Bazley's bounds for two particles in a two-dimensional trap, with softened dipolar repulsion

Two particles in ℝ² have H = ½(p₁² + p₂² + r₁² + r₂²) + V in oscillator units, with V = 10/(1 + r³) at distance r. E is the lowest level with relative angular momentum 3 (as for polarized fermions) and an unexcited centre of mass.

Bounds are rounded outwards (lower ones down, upper ones up). Gaps come from the printed numbers.

Write the state as f(r) times the free r³ exp(−r²/4). On f, H = 5 + K + V, and means ⟨…⟩ have the weight r⁷ exp(−r²/2). Here Krᵏ = k rᵏ − k(k + 6) rᵏ⁻², so Kr² = −16 + 2r² and Kr⁴ = −40r² + 4r⁴. ⟨Krᵏ⟩ = 0 and ⟨r⟩ = μ = (35/16)√(π/2) ≈ 2.741625 give ⟨r²⟩ = 8, ⟨r³⟩ = 9μ, ⟨r⁴⟩ = 80, ⟨r⁵⟩ = 99μ, ⟨r⁶⟩ = 960, ⟨r⁷⟩ = 1287μ, ⟨r⁸⟩ = 13440, ⟨r⁹⟩ = 19305μ and ⟨r¹¹⟩ = 328185μ.

K has eigenfunctions f₀ = 1, f₁ = 1 − (1/8)r² and f₂ = 1 − (1/4)r² + (1/80)r⁴, at 0, 2 and 4, and ⟨f₁²⟩ = ⟨1 − (1/4)r² + (1/64)r⁴⟩ = 1 − 2 + 5/4 = 1/4 and ⟨f₂²⟩ = ⟨1 − (1/2)r² + (7/80)r⁴ − (1/160)r⁶ + (1/6400)r⁸⟩ = 1 − 4 + 7 − 6 + 21/10 = 1/10. If P projects on the first n, Schwarz's inequality gives Bazley's V ≥ P(PV⁻¹P)⁻¹P. K plus this smaller operator is an n × n matrix with all other levels untouched, so its levels are lower bounds. V⁻¹ = (1 + r³)/10 needs
⟨f₀|1 + r³|f₀⟩ = ⟨1 + r³⟩ = 1 + 9μ
⟨f₀|1 + r³|f₁⟩ = ⟨1 − (1/8)r² + r³ − (1/8)r⁵⟩ = 1 − 1 + 9μ − (99/8)μ = −(27/8)μ
⟨f₁|1 + r³|f₁⟩ = ⟨1 − (1/4)r² + r³ + (1/64)r⁴ − (1/4)r⁵ + (1/64)r⁷⟩ = 1/4 + (279/64)μ
⟨f₀|1 + r³|f₂⟩ = ⟨1 − (1/4)r² + r³ + (1/80)r⁴ − (1/4)r⁵ + (1/80)r⁷⟩ = (27/80)μ
⟨f₁|1 + r³|f₂⟩ = ⟨1 − (3/8)r² + r³ + (7/160)r⁴ − (3/8)r⁵ − (1/640)r⁶ + (7/160)r⁷ − (1/640)r⁹⟩ = −(1269/640)μ
⟨f₂|1 + r³|f₂⟩ = ⟨1 − (1/2)r² + r³ + (7/80)r⁴ − (1/2)r⁵ − (1/160)r⁶ + (7/80)r⁷ + (1/6400)r⁸ − (1/160)r⁹ + (1/6400)r¹¹⟩ = 1/10 + (3501/1280)μ.
Normalized, V⁻¹ ≈ [[2.567, −1.851, 0.2926], [−1.851, 4.881, −3.438], [0.2926, −3.438, 7.599]], which is inverted before rounding.
n = 1 gives the level 10/(1 + 9μ) ≈ 0.389 < 2, so E − 5 ≥ 0.389.
For n = 2, inverting and adding K gives [[0.536, 0.203], [0.203, 2.282]], with lowest eigenvalue 1.409 − √(0.873² + 0.203²) ≈ 0.513 < 4, so E − 5 ≥ 0.512.
For n = 3, inverting and adding K gives [[0.5994, 0.3097, 0.1171], [0.3097, 2.4608, 0.1966], [0.1171, 0.1966, 4.2160]], with lowest eigenvalue 0.547 < 6, so E − 5 ≥ 0.547.

Rayleigh–Ritz in the same functions gives upper bounds. Here are the bounds on E − 5, with gaps relative to V's shift of this level, about 0.566.
n | lower | upper | gap
1 | 0.389 | 0.668 | 49%
2 | 0.512 | 0.578 | 12%
4 | 0.5585 | 0.5668 | 1.5%
8 | 0.56563 | 0.56599 | 0.064%
16 | 0.5659643 | 0.5659657 | 0.00025%
32 | 0.56596536 | 0.56596557 | 3.7×10⁻⁵%
Inner projections and Rayleigh–Ritz on 12 powers of r, odd ones included (80 ms), give 0.565965476 ≤ E − 5 ≤ 0.565965559. Altogether 5.565965476 ≤ E ≤ 5.565965559.